Be₃He¹³⁺ as a puckered square: a two-sided bound from Temple's inequality, with the next level bounded by Sturmians

An electron moves around these fixed nuclei, with positions (x, y, z) in bohr:
  1: charge 2 at (0.233, 0, 0.076)
  2: charge 4 at (0.051, 0.182, −0.042)
  3: charge 4 at (0.051, −0.182, −0.042)
  4: charge 4 at (−0.131, 0, 0.076)
E is the ground-state energy. In atomic units, without the constant repulsion between the nuclei, H = −∇²/2 + V, where V is the sum over the nuclei of −(charge)/(distance from the nucleus). Write Δ for ∇².
A variational calculation with many Gaussians gives E ≈ −43.476 (computed). It guides the search, but the proof does not rely on it. The task is to bound E from both sides, without a basis set. Proved bounds are rounded outwards at each step, and the window comes from the printed bounds.

Let E₁ be the next level among states that are even in y, as the lowest one is. On these states (H − E)(H − E₁) ≥ 0, as no level lies between. For a trial state with mean ⟨H⟩ < E₁ and variance σ² = ⟨H²⟩ − ⟨H⟩², that gives
  ⟨H⟩ − σ²/(E₁ − ⟨H⟩) ≤ E ≤ ⟨H⟩ (Temple's inequality).
E₁ may be replaced by a proved lower bound that is still above ⟨H⟩, but not by a variational estimate, which is too high. So first bound E₁ from below.

Let T = (k² − ∇²)/2. By the Birman–Schwinger principle, H has as many levels below −k²/2 as −kT⁻¹V has eigenvalues above k. For one nucleus of charge Z, that operator's eigenvalues are Z/n, and its eigenfunctions are the Sturmians of shell n, which are hydrogen-like orbitals that all have the exponent k. Keep the shells n ≤ N on each nucleus, and raise its other eigenvalues to Z/(N + 1). In the inner product ⟨f|T|g⟩, that gives
  −kT⁻¹V ≤ C + F,
where the number C is the sum of Z/(N + 1) over the nuclei, and F is the sum of Z(1/n − 1/(N + 1)) times the projection on each shell that is kept. F has finite rank, so its eigenvalues are those of a small matrix of the Sturmians' overlaps. These are polynomials times exponentials, such as (1 + kR) exp(−kR) for two 1s Sturmians a distance R apart. If C plus F's second largest eigenvalue on these states is at most k, then E₁ ≥ −k²/2. Each step tries one more shell on each group of nuclei, up to N = 3, and keeps the best if it gains enough. Here are the smallest such k, rounded up, as shells are added, where N is listed for the groups of nuclei {1}, {2, 3} and {4}:
  N | size of the matrix | C | k | F's two largest eigenvalues | −k²/2, rounded down
  1, 1, 1 | 3 | 7.000 | 8.34 | 3.305, 1.335 | −34.8
  2, 1, 1 | 6 | 6.667 | 8.05 | 3.634, 1.383 | −32.5
  1, 2, 1 | 7 | 5.667 | 7.47 | 4.699, 1.795 | −28.0 (kept)
  1, 1, 2 | 6 | 6.333 | 8.2 | 3.915, 1.865 | −33.7
  2, 2, 1 | 10 | 5.333 | 7.26 | 5.066, 1.917 | −26.4 (kept)
  1, 3, 1 | 16 | 5.000 | 7.33 | 5.386, 2.330 | −26.9
  1, 2, 2 | 10 | 5.000 | 7.27 | 5.393, 2.266 | −26.5
  3, 2, 1 | 16 | 5.167 | 7.22 | 5.239, 2.050 | −26.1
  2, 3, 1 | 19 | 4.667 | 7.15 | 5.749, 2.483 | −25.6
  2, 2, 2 | 13 | 4.667 | 7.04 | 5.780, 2.370 | −24.8 (kept)
One more step, not shown, raises the bound by less than 5% of its distance from the computed E, so it is not kept. At k = 7.04, the condition was verified in interval arithmetic, which proves E₁ ≥ −24.8.

Terms that are alike share a coefficient, and are written as sums:
  Σ is over all the nuclei
  Σ_A is over nucleus 1
  Σ_B is over nuclei 2 and 3
  Σ_C is over nucleus 4
  Σ_K is over the pairs (1, 2) and (1, 3), 0.28 apart
  Σ_L is over the pairs (2, 4) and (3, 4), 0.28 apart
  Σ_M is over the pair (1, 4), 0.36 apart
  Σ_N is over the pair (2, 3), 0.36 apart
  Σ_U is over the triples (1, 2, 4) and (1, 3, 4)
Inside a sum, a, b and d are the electron's distances from the first, second and third nucleus. So |∇a| = 1 and Δa = 2/a, and c = ∇a·∇b is the cosine of the angle between the directions to the two nuclei. Also r² = x² + y² + z².

Now take ψ = P, with P a combination of Slater-like functions, so that Hψ = VP − ΔP/2. The variance is the mean square of Hψ/ψ − ⟨H⟩, the deviation of the local energy. The tables of regions show where that is large, but do not steer the search. Each round scans a fixed list of functions, with exponents and constants sized from the variational calculation, skipping any that are nearly combinations of those in use. Of the candidates that do not raise ⟨H⟩ too far, it keeps the one that gives the least σ². The others shown are sampled afterwards, favouring a low σ² or ⟨H⟩ but leaving out near-ties with the one kept. These rounds are only computed, and the last state is then treated rigorously.

Using the computed E, draw an exponent at random near 0.9√(−2E), and round it. Start with equal orbitals on all the nuclei, P = Σ(exp(−8.3a)).
Then ⟨H⟩ ≈ −41.4 and σ² ≈ 510. Temple's correction is about 510/17 ≈ 30.

Round 1. The variance comes from these regions:
  region | probability | share of σ² | mean deviation there
  within 0.1 of nucleus 1 | 5% | 48% | 41
  within 0.1 of nucleus 2 or 3 | 10% | 26% | 15
  within 0.1 of nucleus 4 | 5% | 12% | 13
  in between | 79% | 14% | −6
  over 0.5 from every nucleus | 1% | under 0.5% | within ±0.05
Some of the candidates have these Laplacians:
  f = exp(−15√(0.2 + r²)), Δf = (225r²/(0.2 + r²) + 15r²/((0.2 + r²)√(0.2 + r²)) − 45/√(0.2 + r²)) exp(−15√(0.2 + r²)).
  f = Σ_M((a − b) exp(−8.3a)), Δf = Σ_M((2/a − 16.6(a − b)/a − 2/b + 16.6(c − 1) + 68.89(a − b)) exp(−8.3a)).
  f = Σ_C(a² exp(−8.3a)), Δf = Σ_C((6 − 49.8a + 68.89a²) exp(−8.3a)).
  f = Σ_L(exp(−4.15a − 4.15b)), Δf = Σ_L((−8.3/a − 8.3/b + 34.445(1 + c)) exp(−4.15a − 4.15b)).
  f = Σ_N(b² exp(−8.3a) + a² exp(−8.3b)), Δf = Σ_N((6 − 16.6b²/a + 68.89b² − 33.2bc) exp(−8.3a) + (6 − 16.6a²/b + 68.89a² − 33.2ac) exp(−8.3b)).
With the coefficients that minimize σ² for each of the 90 candidates, the results include:
  function | its coefficient | ⟨H⟩ | σ²
  exp(−15√(0.2 + r²)) | 1300 | −43.14 | 48.8
  Σ_M((a − b) exp(−8.3a)) | 1.8 | −42.61 | 265
  Σ_C(a² exp(−8.3a)) | 49 | −38.42 | 209
  Σ_U(exp(−2.8a − 2.8b − 2.8d)) | 9.8 | −42.58 | 64.4
  Σ_L(exp(−4.15a − 4.15b)) | 11 | −42.84 | 32.1
  Σ_N(b² exp(−8.3a) + a² exp(−8.3b)) | 1.8 | −41.03 | 492
Keep Σ_L(exp(−4.15a − 4.15b)). Rounded, P = Σ(exp(−8.3a)) + 10 Σ_L(exp(−4.15a − 4.15b)).
Then ⟨H⟩ ≈ −42.9 and σ² ≈ 32. Temple's correction is about 32/18 ≈ 1.8.

Round 2. The variance comes from these regions:
  region | probability | share of σ² | mean deviation there
  within 0.1 of nucleus 1 | 1% | 7% | −5
  within 0.1 of nucleus 2 or 3 | 8% | 6% | −0.3
  within 0.1 of nucleus 4 | 8% | 34% | 9
  in between | 82% | 53% | −0.8
  over 0.5 from every nucleus | 1% | under 0.5% | 1.8
Some of the candidates have these Laplacians:
  f = Σ_N(exp(−4.15a − 4.15b)), Δf = Σ_N((−8.3/a − 8.3/b + 34.445(1 + c)) exp(−4.15a − 4.15b)).
  f = Σ_A(exp(−8.3a)), Δf = Σ_A((68.89 − 16.6/a) exp(−8.3a)).
  f = Σ_N((a + b) exp(−4.15a − 4.15b)), Δf = Σ_N((2/a − 8.3(a + b)/a + 2/b − 8.3(a + b)/b − 16.6(1 + c) + 34.445(1 + c)(a + b)) exp(−4.15a − 4.15b)).
  f = x exp(−8.3√(0.05 + r²))/(0.05 + r²), Δf = (−41.5x/((0.05 + r²)√(0.05 + r²)) − 10x/(0.05 + r²)² + 68.89r²x/(0.05 + r²)² + 41.5r²x/((0.05 + r²)²√(0.05 + r²)) + 8r²x/(0.05 + r²)³) exp(−8.3√(0.05 + r²)).
  f = exp(−8.3√(0.2 + r²)), Δf = (68.89r²/(0.2 + r²) + 8.3r²/((0.2 + r²)√(0.2 + r²)) − 24.9/√(0.2 + r²)) exp(−8.3√(0.2 + r²)).
  f = Σ_L(exp(−7.5a − 7.5b)), Δf = Σ_L((−15/a − 15/b + 112.5(1 + c)) exp(−7.5a − 7.5b)).
With the coefficients that minimize σ² for each of the 89 candidates, the results include:
  function | its coefficient | ⟨H⟩ | σ²
  Σ_N(exp(−4.15a − 4.15b)) | 10 | −43.34 | 9.54
  Σ_A(exp(−8.3a)) | no gain (meaning under about 1%)
  Σ_N((a + b) exp(−4.15a − 4.15b)) | 12 | −43.15 | 16.6
  x exp(−8.3√(0.05 + r²))/(0.05 + r²) | 3.0 | −43.25 | 19.7
  exp(−8.3√(0.2 + r²)) | 36 | −43.09 | 17.6
  Σ_L(exp(−7.5a − 7.5b)) | −5.2 | −43.02 | 17.9
Keep Σ_N(exp(−4.15a − 4.15b)). Rounded, P = Σ(exp(−8.3a)) + 8 Σ_L(exp(−4.15a − 4.15b)) + 10 Σ_N(exp(−4.15a − 4.15b)).
Then ⟨H⟩ ≈ −43.34 and σ² ≈ 9.5. Temple's correction is about 9.5/19 ≈ 0.50.

Round 3. The variance comes from these regions:
  region | probability | share of σ² | mean deviation there
  within 0.1 of nucleus 1 | 2% | 12% | −6
  within 0.1 of nucleus 2 or 3 | 9% | 29% | 3
  within 0.1 of nucleus 4 | 6% | 4% | 0.5
  in between | 82% | 55% | −0.3
  over 0.5 from every nucleus | 1% | under 0.5% | 2.3
Some of the candidates have these Laplacians:
  f = exp(−15√(0.05 + r²)), Δf = (225r²/(0.05 + r²) + 15r²/((0.05 + r²)√(0.05 + r²)) − 45/√(0.05 + r²)) exp(−15√(0.05 + r²)).
  f = Σ_L(exp(−4.15a − 4.15b)/(a + b)), Δf = Σ_L((−8.3/(a(a + b)) − 8.3/(b(a + b)) + 34.445(1 + c)/(a + b) − 2/(a(a + b)²) − 2/(b(a + b)²) + 16.6(1 + c)/(a + b)² + 4(1 + c)/(a + b)³) exp(−4.15a − 4.15b)).
  f = Σ_K(exp(−7.5a − 7.5b)), Δf = Σ_K((−15/a − 15/b + 112.5(1 + c)) exp(−7.5a − 7.5b)).
  f = Σ_M(exp(−4.15a − 4.15b)), Δf = Σ_M((−8.3/a − 8.3/b + 34.445(1 + c)) exp(−4.15a − 4.15b)).
  f = Σ_L((a − b) exp(−8.3a)), Δf = Σ_L((2/a − 16.6(a − b)/a − 2/b + 16.6(c − 1) + 68.89(a − b)) exp(−8.3a)).
With the coefficients that minimize σ² for each of the 88 candidates, the results include:
  function | its coefficient | ⟨H⟩ | σ²
  exp(−15√(0.05 + r²)) | no gain
  Σ_L(exp(−4.15a − 4.15b)/(a + b)) | −0.39 | −43.37 | 6.01
  Σ_K(exp(−7.5a − 7.5b)) | 1.3 | −43.35 | 9.12
  Σ_M(exp(−4.15a − 4.15b)) | 4.5 | −43.43 | 5.09
  Σ_U(exp(−2.8a − 2.8b − 2.8d)) | 3.6 | −43.44 | 4.54
  Σ_L((a − b) exp(−8.3a)) | 0.75 | −43.36 | 8.75
Keep Σ_U(exp(−2.8a − 2.8b − 2.8d)). Rounded, P = Σ(exp(−8.3a)) + 7 Σ_L(exp(−4.15a − 4.15b)) + 9 Σ_N(exp(−4.15a − 4.15b)) + 4 Σ_U(exp(−2.8a − 2.8b − 2.8d)).
Then ⟨H⟩ ≈ −43.44 and σ² ≈ 4.6. Temple's correction is about 4.6/19 ≈ 0.24.

Round 4. The variance comes from these regions:
  region | probability | share of σ² | mean deviation there
  within 0.1 of nucleus 1 | 2% | 23% | 2
  within 0.1 of nucleus 2 or 3 | 9% | 18% | 0.1
  within 0.1 of nucleus 4 | 6% | 13% | −1.0
  in between | 82% | 45% | within ±0.05
  over 0.5 from every nucleus | 1% | 1% | 2.3
Some of the candidates have these Laplacians:
  f = Σ_M(exp(−8.3a)/(0.2 + b)), Δf = Σ_M((−16.6/(a(0.2 + b)) + 68.89/(0.2 + b) − 2/(b(0.2 + b)²) + 16.6c/(0.2 + b)² + 2/(0.2 + b)³) exp(−8.3a)).
  f = Σ_N((a + b)² exp(−4.15a − 4.15b)), Δf = Σ_N((4(a + b)/a − 8.3(a + b)²/a + 4(a + b)/b − 8.3(a + b)²/b + 4(1 + c) − 33.2(1 + c)(a + b) + 34.445(1 + c)(a + b)²) exp(−4.15a − 4.15b)).
  f = r² exp(−8.3√(0.2 + r²)), Δf = (6 + 68.89r⁴/(0.2 + r²) + 8.3r⁴/((0.2 + r²)√(0.2 + r²)) − 58.1r²/√(0.2 + r²)) exp(−8.3√(0.2 + r²)).
  f = Σ_C(exp(−30a)), Δf = Σ_C((900 − 60/a) exp(−30a)).
  f = Σ_K((a − b)² exp(−4.15a − 4.15b)), Δf = Σ_K((4(a − b)/a − 8.3(a − b)²/a − 4(a − b)/b − 8.3(a − b)²/b + 4(1 − c) + 34.445(1 + c)(a − b)²) exp(−4.15a − 4.15b)).
  f = r² exp(−8.3√(0.05 + r²)), Δf = (6 + 68.89r⁴/(0.05 + r²) + 8.3r⁴/((0.05 + r²)√(0.05 + r²)) − 58.1r²/√(0.05 + r²)) exp(−8.3√(0.05 + r²)).
  f = Σ_K(exp(−8.3a)/(0.2 + b)), Δf = Σ_K((−16.6/(a(0.2 + b)) + 68.89/(0.2 + b) − 2/(b(0.2 + b)²) + 16.6c/(0.2 + b)² + 2/(0.2 + b)³) exp(−8.3a)).
With the coefficients that minimize σ² for each of the 87 candidates, the results include:
  function | its coefficient | ⟨H⟩ | σ²
  Σ_M(exp(−8.3a)/(0.2 + b)) | −0.50 | −43.457 | 1.56
  Σ_N((a + b)² exp(−4.15a − 4.15b)) | 2.0 | −43.440 | 4.32
  r² exp(−8.3√(0.2 + r²)) | no gain
  Σ_C(exp(−30a)) | 0.070 | −43.441 | 4.42
  Σ_K((a − b)² exp(−4.15a − 4.15b)) | −8.4 | −43.459 | 2.07
  r² exp(−8.3√(0.05 + r²)) | 11 | −43.440 | 4.31
  Σ_K(exp(−8.3a)/(0.2 + b)) | −0.20 | −43.455 | 1.94
Keep Σ_M(exp(−8.3a)/(0.2 + b)). Rounded, P = Σ(exp(−8.3a)) + 3 Σ_L(exp(−4.15a − 4.15b)) + 3.5 Σ_N(exp(−4.15a − 4.15b)) + 4.7 Σ_U(exp(−2.8a − 2.8b − 2.8d)) − 0.5 Σ_M(exp(−8.3a)/(0.2 + b)).
Then ⟨H⟩ ≈ −43.459 and σ² ≈ 1.6. Temple's correction is about 1.6/19 ≈ 0.084.

Round 5. The variance comes from these regions:
  region | probability | share of σ² | mean deviation there
  within 0.1 of nucleus 1 | 2% | 1% | −0.2
  within 0.1 of nucleus 2 or 3 | 9% | 24% | 0.4
  within 0.1 of nucleus 4 | 6% | 12% | within ±0.05
  in between | 82% | 61% | within ±0.05
  over 0.5 from every nucleus | 1% | 2% | 2.4
Some of the candidates have these Laplacians:
  f = Σ_N(ab exp(−7.5a − 7.5b)), Δf = Σ_N((2a/b + 2b/a − 15a(2 + c) − 15b(2 + c) + 2c + 112.5ab(1 + c)) exp(−7.5a − 7.5b)).
  f = Σ_N(exp(−4.15a − 4.15b)/(a + b)), Δf = Σ_N((−8.3/(a(a + b)) − 8.3/(b(a + b)) + 34.445(1 + c)/(a + b) − 2/(a(a + b)²) − 2/(b(a + b)²) + 16.6(1 + c)/(a + b)² + 4(1 + c)/(a + b)³) exp(−4.15a − 4.15b)).
  f = Σ_K(exp(−8.3b)/(0.5 + a)), Δf = Σ_K((−16.6/(b(0.5 + a)) + 68.89/(0.5 + a) − 2/(a(0.5 + a)²) + 16.6c/(0.5 + a)² + 2/(0.5 + a)³) exp(−8.3b)).
With the coefficients that minimize σ² for each of the 86 candidates, the results include:
  function | its coefficient | ⟨H⟩ | σ²
  z² exp(−8.3√(0.05 + r²))/(0.05 + r²) | 0.86 | −43.458 | 1.46
  Σ_N(ab exp(−7.5a − 7.5b)) | 63 | −43.465 | 0.770
  Σ_K(exp(−7.5a − 7.5b)) | −0.32 | −43.457 | 1.51
  Σ_L(exp(−4.15a − 4.15b)/(a + b)) | −0.16 | −43.464 | 0.664
  Σ_N(exp(−4.15a − 4.15b)/(a + b)) | −0.51 | −43.461 | 0.881
  Σ_K(exp(−8.3b)/(0.5 + a)) | −0.16 | −43.459 | 1.34
Keep Σ_L(exp(−4.15a − 4.15b)/(a + b)). Rounded, P = Σ(exp(−8.3a)) + 3.3 Σ_L(exp(−4.15a − 4.15b)) + 3 Σ_N(exp(−4.15a − 4.15b)) + 4 Σ_U(exp(−2.8a − 2.8b − 2.8d)) − 0.48 Σ_M(exp(−8.3a)/(0.2 + b)) − 0.16 Σ_L(exp(−4.15a − 4.15b)/(a + b)).
Then ⟨H⟩ ≈ −43.464 and σ² ≈ 0.68. Temple's correction is about 0.68/19 ≈ 0.036.

Round 6. The variance comes from these regions:
  region | probability | share of σ² | mean deviation there
  within 0.1 of nucleus 1 | 2% | 5% | −0.5
  within 0.1 of nucleus 2 or 3 | 9% | 10% | within ±0.05
  within 0.1 of nucleus 4 | 6% | 15% | −0.8
  in between | 82% | 63% | 0.1
  over 0.5 from every nucleus | 1% | 7% | 2.5
Some of the candidates have these Laplacians:
  f = Σ_L(exp(−4.15a − 8.3b)), Δf = Σ_L((−8.3/a − 16.6/b + 17.2225(5 + 4c)) exp(−4.15a − 8.3b)).
With the coefficients that minimize σ² for each of the 85 candidates, the results include:
  function | its coefficient | ⟨H⟩ | σ²
  Σ_L(exp(−4.15a − 8.3b)) | 0.45 | −43.4682 | 0.472
  Σ_N(ab exp(−7.5a − 7.5b)) | 42 | −43.4688 | 0.387
  Σ_K(exp(−7.5a − 7.5b)) | no gain
  Σ_N(b² exp(−8.3a) + a² exp(−8.3b)) | −0.54 | −43.4660 | 0.557
  Σ_U(abd exp(−2.8a − 2.8b − 2.8d)) | −4.2 | −43.4692 | 0.502
Keep Σ_N(ab exp(−7.5a − 7.5b)). Rounded, P = Σ(exp(−8.3a)) + 2.6 Σ_L(exp(−4.15a − 4.15b)) + 2.6 Σ_N(exp(−4.15a − 4.15b)) + 3.4 Σ_U(exp(−2.8a − 2.8b − 2.8d)) − 0.47 Σ_M(exp(−8.3a)/(0.2 + b)) − 0.1 Σ_L(exp(−4.15a − 4.15b)/(a + b)) + 40 Σ_N(ab exp(−7.5a − 7.5b)).
Then ⟨H⟩ ≈ −43.468 and σ² ≈ 0.40. Temple's correction is about 0.40/19 ≈ 0.021.

Round 7. The variance comes from these regions:
  region | probability | share of σ² | mean deviation there
  within 0.1 of nucleus 1 | 2% | 17% | −0.2
  within 0.1 of nucleus 2 or 3 | 9% | 5% | −0.08
  within 0.1 of nucleus 4 | 6% | 5% | −0.4
  in between | 82% | 64% | within ±0.05
  over 0.5 from every nucleus | 1% | 9% | 2.2
Some of the candidates have these Laplacians:
  f = z exp(−8.3√(0.05 + r²))/(0.05 + r²), Δf = (−41.5z/((0.05 + r²)√(0.05 + r²)) − 10z/(0.05 + r²)² + 68.89r²z/(0.05 + r²)² + 41.5r²z/((0.05 + r²)²√(0.05 + r²)) + 8r²z/(0.05 + r²)³) exp(−8.3√(0.05 + r²)).
  f = Σ_K(b² exp(−8.3a)), Δf = Σ_K((6 − 16.6b²/a + 68.89b² − 33.2bc) exp(−8.3a)).
  f = Σ_A(a² exp(−15a)), Δf = Σ_A((6 − 90a + 225a²) exp(−15a)).
  f = Σ_B(a exp(−8.3a)), Δf = Σ_B((2/a − 33.2 + 68.89a) exp(−8.3a)).
  f = Σ_K(b exp(−8.3a)), Δf = Σ_K((2/b − 16.6b/a + 68.89b − 16.6c) exp(−8.3a)).
With the coefficients that minimize σ² for each of the 84 candidates, the results include:
  function | its coefficient | ⟨H⟩ | σ²
  z exp(−8.3√(0.05 + r²))/(0.05 + r²) | −0.066 | −43.4686 | 0.379
  Σ_K(b² exp(−8.3a)) | −0.61 | −43.4726 | 0.219
  Σ_U(abd exp(−2.8a − 2.8b − 2.8d)) | −3.4 | −43.4733 | 0.258
  Σ_A(a² exp(−15a)) | −3.5 | −43.4691 | 0.379
  Σ_B(a exp(−8.3a)) | −0.53 | −43.4718 | 0.329
  Σ_K(b exp(−8.3a)) | −0.30 | −43.4721 | 0.242
Keep Σ_K(b² exp(−8.3a)). Rounded, P = Σ(exp(−8.3a)) + 2.7 Σ_L(exp(−4.15a − 4.15b)) + 2.6 Σ_N(exp(−4.15a − 4.15b)) + 3.2 Σ_U(exp(−2.8a − 2.8b − 2.8d)) − 0.42 Σ_M(exp(−8.3a)/(0.2 + b)) − 0.12 Σ_L(exp(−4.15a − 4.15b)/(a + b)) + 40 Σ_N(ab exp(−7.5a − 7.5b)) − 0.6 Σ_K(b² exp(−8.3a)).
Then ⟨H⟩ ≈ −43.473 and σ² ≈ 0.22. Temple's correction is about 0.22/19 ≈ 0.012.
One more round still finds a gain, but only seven rounds were planned, so stop here.

For the last state kept, integration with interval arithmetic on boxes, with separate bounds at the nuclei and far away, gives −43.4736 ≤ ⟨H⟩ ≤ −43.4715 and σ² ≤ 0.224. Temple's correction is at most 0.224/18.6 ≤ 0.0121, which proves −43.4857 ≤ E ≤ −43.4715, a window of 0.014.